Closed-walk bounds for the Γ-matrix Kitaev model on the bilayer martini lattice, K = (1, 2, 3, 1)

Spins 3/2, each with five anticommuting Hermitian matrices Γ that square to 1, sit on the infinite bilayer martini lattice. Its 2D cell has eight sites (A1 to A6, B1, B2), and B1(0,−1) is B1 shifted by (0,−1) cells. Each cell's 16 bonds form four symmetry classes:
class 1, K₁ = 1: A1–A2, A1–A4, A2–A4, A3–A5, A3–A6, A5–A6 (in a layer, making triangles)
class 2, K₂ = 2: A1–B1(0,−1), A2–B1(−1,0), A3–B2(−1,0), A4–B1, A5–B2, A6–B2(0,−1) (in a layer, making three-arm stars)
class 3, K₃ = 3: A1–A6, A2–A3, A4–A5 (rungs, making dimers)
class 4, K₄ = 1: B1–B2 (rungs, making dimers)
A site uses a different Γ for each of its bonds in H = Σ K ΓᵢΓⱼ. Bound the ground-state energy per site, e, without assuming a flux sector.

Bounds are rounded outwards (lower ones down, upper ones up), and any percentage after “over” down. Gaps come from the printed bounds.

Kitaev's mapping turns H into free Majorana fermions with conserved bond signs uᵢⱼ = −uⱼᵢ = ±1. For the best signs, e = −⟨|ε|⟩/2, averaged over the eigenvalues ε of Mᵢⱼ = iKuᵢⱼ. Row sums show |ε| ≤ 7. The moments μₙ = ⟨εⁿ⟩ count closed walks, and odd loops cancel against their reverses. Let w₁, w₂, w₃, w₄, w₅ be the mean product of iu around these loops, from −1 (π flux) to 1:
w₁: A4–A5–B2–B1, three squares a cell
w₂: A1–A2–A3–A6, three squares a cell
w₃: A1–A6–B2(0,−1)–A5(0,−1)–A4(0,−1)–B1(0,−1), three hexagons a cell
w₄: A1–A4–B1–B2–A5–A6, six hexagons a cell
w₅: A1–A2–A3–A6–A5–A4, three hexagons a cell
With ΣK² = 15 at A1 and 13 at B1,
  μ₂ = 29/2
  μ₄ = 671/2 + 36w₁ + 27w₂
  μ₆ = 9016 + 2052w₁ + 1620w₂ + 648w₃ + 108w₄ + (81/2)w₅
  μ₈ = 525749/2 + 92952w₁ + 73764w₂ + 45792w₃ + 10800w₄ + 4050w₅ + 3696v
where −1 ≤ v ≤ 1 averages the 21 further loops a cell that 8 steps can trace.

Cauchy–Schwarz gives e ≥ −√μ₂/2 ≥ −1.9040. An even polynomial that touches t = |ε| from above at 3 and 5 uses more:
  17775 + 3811t² − 83t⁴ + t⁶ − 15360t = (t − 3)²(t − 5)²(79 + 16t + t²) ≥ 0.
Averaging gives 15360⟨|ε|⟩ ≤ 54204 − 936w₁ − 621w₂ + 648w₃ + 108w₄ + (81/2)w₅, which is at most 113115/2, at w₁ = −1, w₂ = −1, w₃ = 1, w₄ = 1 and w₅ = 1. So e ≥ −7541/4096 > −1.8411.

For a trial sector, take u = 1 along each bond as listed, but −1 on A3–A6, A4–B1, A6–B2(0,−1) and A2–A3, repeated in every cell. Then w₁ = −1, w₂ = −1, w₃ = 1, w₄ = 1 and w₅ = 1, and this sector has μ₄ = 545/2 and μ₆ = 12281/2. Hölder's inequality gives e ≤ −√(μ₂³/μ₄)/2 ≤ −1.6723, and polynomials under |ε| of degree 8, 12 and 60 give −1.8238, −1.8363 and −1.8380. An uncertified band sum is −1.8380.

Any even polynomial above |ε| on [0, 7] bounds e from below once every loop is given its worst flux. A linear program picks one of each degree, and Sturm's theorem checks it. The last two columns describe the uncertified optimum, and like the gap they use the loop relations.
degree | loop types | e ≥ | with loop relations | relative gap to −1.8380 | touches at t | w₁, w₂, w₃, w₄
2 | 0 | −1.9040 | −1.9040 | 3.6% | 3.8 | –
4 | 2 | −1.8670 | −1.8670 | 1.6% | 3.6, 7.0 | −1, −1
6 | 5 | −1.8410 | −1.8410 | 0.16% | 3.0, 5.1 | −1, −1, 1, 1
8 | 9 | −1.8400 | −1.8400 | 0.11% | 3.0, 5.0, 7.0 | −1, −1, 1, 1
10 | 25 | −1.8400 | −1.8382 | 0.011% | 2.7, 3.7, 5.2 | −1, −1, 1, 1
12 | 94 | −1.8400 | −1.8382 | 0.011% | 2.6, 3.6, 5.2, 7.0 | −1, −1, 1, 1
The 2543 loop relations at degree 12 are among the linear inequalities that follow when two loops' signs fix that of a third.

The best lower bound is the table's entry for degree 10 with loop relations, from a separate polynomial that isn't printed. So −1.8382 ≤ e ≤ −1.8380. At degree 12 with the loop relations, w₁ ≥ −0.99 would force e ≥ −1.8377, so over 99% of those squares have π flux; and w₂ ≥ −0.99 would force e ≥ −1.8379, so over 99% of those squares have π flux; and w₃ ≤ 0.99 would force e ≥ −1.8376, so over 99% of those hexagons have zero flux. Only w₁, w₂ and w₃ were tested in this way.